Degenerate orbitals and ferromagnetism on a graph of eight sites and 16 bonds

N electrons have the one-particle Hamiltonian T for each spin, and a repulsion U > 0 on every site. Find the lowest eigenvalue E₀ and all ground states for
  (a) T = (c₁†c₂ + c₁†c₃ + c₁†c₄ + c₁†c₅ + c₂†c₃ + c₂†c₄ + c₂†c₆ + c₃†c₄ + c₃†c₇ + c₄†c₈ + c₅†c₆ + c₅†c₇ + c₅†c₈ + c₆†c₇ + c₆†c₈ + c₇†c₈ + h.c.); N = 3
  (b) T = (−c₁†c₂ + c₁†c₃ + c₁†c₄ + c₁†c₅ − c₂†c₃ − c₂†c₄ − c₂†c₆ + c₃†c₄ + c₃†c₇ + c₄†c₈ + c₅†c₆ − c₅†c₇ + c₅†c₈ − c₆†c₇ + c₆†c₈ − c₇†c₈ + h.c.); N = 2
  (c) T = (−2c₁†c₂ + 2c₁†c₃ − 2c₁†c₄ + c₁†c₅ − c₂†c₃ + c₂†c₄ + c₂†c₆ − c₃†c₄ + c₃†c₇ + 2c₄†c₈ − 2c₅†c₆ + 4c₅†c₇ + 2c₅†c₈ − 2c₆†c₇ − c₆†c₈ + 2c₇†c₈ + h.c.) − 3c₂†c₂ − 3c₃†c₃ − 3c₆†c₆ − 3c₈†c₈; N = 2
  (d) T = (2c₁†c₂ + 2c₁†c₃ + 2c₁†c₄ + 2c₁†c₅ + c₂†c₃ + c₂†c₄ + c₂†c₆ + c₃†c₄ + c₃†c₇ + 2c₄†c₈ + 2c₅†c₆ + 4c₅†c₇ + 2c₅†c₈ + 2c₆†c₇ + c₆†c₈ + 2c₇†c₈ + h.c.) + 3c₁†c₁ + 3c₄†c₄ + 6c₅†c₅ + 3c₇†c₇; N = 2

(a) With b = c₁ + c₂ + c₃ + c₄, c₅ + c₆ + c₇ + c₈, c₁ + c₅, c₂ + c₆, c₃ + c₇, c₄ + c₈, Σ b†b has T's hoppings and the diagonal (2, 2, 2, 2, 2, 2, 2, 2). So T = Σ b†b − 2Σ c†c, and as the squares and the repulsion are nonnegative, E₀ ≥ −2N = −6. Equality requires that no site is doubly occupied, and that all electrons are in orbitals that every b annihilates. These are spanned by
  φ₁ = (1, −1, 0, 0, −1, 1, 0, 0)
  φ₂ = (1, 0, −1, 0, −1, 0, 1, 0)
  φ₃ = (1, 0, 0, −1, −1, 0, 0, 1)
Filling each with spin up reaches the bound. Sites 6, 7 and 8 belong to one orbital each, so in a ground state each orbital has just one electron. Where two orbitals overlap, avoiding double occupancy then makes their spins symmetric (Mielke and Tasaki). Some of the overlaps link φ₁ and φ₂ at site 1; φ₁ and φ₃ at site 1, so the ground states are one multiplet of spin 3/2, at E₀ = −6.

(b) With b = c₁ − c₂ + c₃ + c₄, c₅ + c₆ − c₇ + c₈, c₁ + c₅, c₂ − c₆, c₃ + c₇, c₄ + c₈, Σ b†b has T's hoppings and the diagonal (2, 2, 2, 2, 2, 2, 2, 2). So T = Σ b†b − 2Σ c†c, and E₀ ≥ −2N = −4. The null orbitals are
  φ₁ = (1, 1, 0, 0, −1, 1, 0, 0)
  φ₂ = (1, 0, 0, −1, −1, 0, 0, 1)
Sites 6 and 8 belong to one orbital each. Some of the overlaps link φ₁ and φ₂ at site 1, so the ground states are one multiplet of spin 1, at E₀ = −4.

(c) With b = 2c₁ − c₂ + c₃ − c₄, 2c₅ − c₆ + 2c₇ + c₈, c₁ + c₅, c₂ + c₆, c₃ + c₇, 2c₄ + c₈, Σ b†b has T's hoppings and the diagonal (5, 2, 2, 5, 5, 2, 5, 2). So T = Σ b†b − 5Σ c†c, and E₀ ≥ −5N = −10. The null orbitals are
  φ₁ = (−1, −2, 0, 0, 1, 2, 0, 0)
  φ₂ = (−2, 0, 3, −1, 2, 0, −3, 2)
Sites 6 and 8 belong to one orbital each. Some of the overlaps link φ₁ and φ₂ at site 1, so the ground states are one multiplet of spin 1, at E₀ = −10.

(d) With b = 2c₁ + c₂ + c₃ + c₄, 2c₅ + c₆ + 2c₇ + c₈, c₁ + 2c₅, c₂ + c₆, c₃ + c₇, 2c₄ + c₈, Σ b†b has T's hoppings and the diagonal (5, 2, 2, 5, 8, 2, 5, 2). So T = Σ b†b − 2Σ c†c, and E₀ ≥ −2N = −4. The null orbitals are
  φ₁ = (−2, 6, −2, 0, 1, −6, 2, 0)
  φ₂ = (−2, 6, 0, −2, 1, −6, 0, 4)
Sites 7 and 8 belong to one orbital each. Some of the overlaps link φ₁ and φ₂ at site 1, so the ground states are one multiplet of spin 1, at E₀ = −4.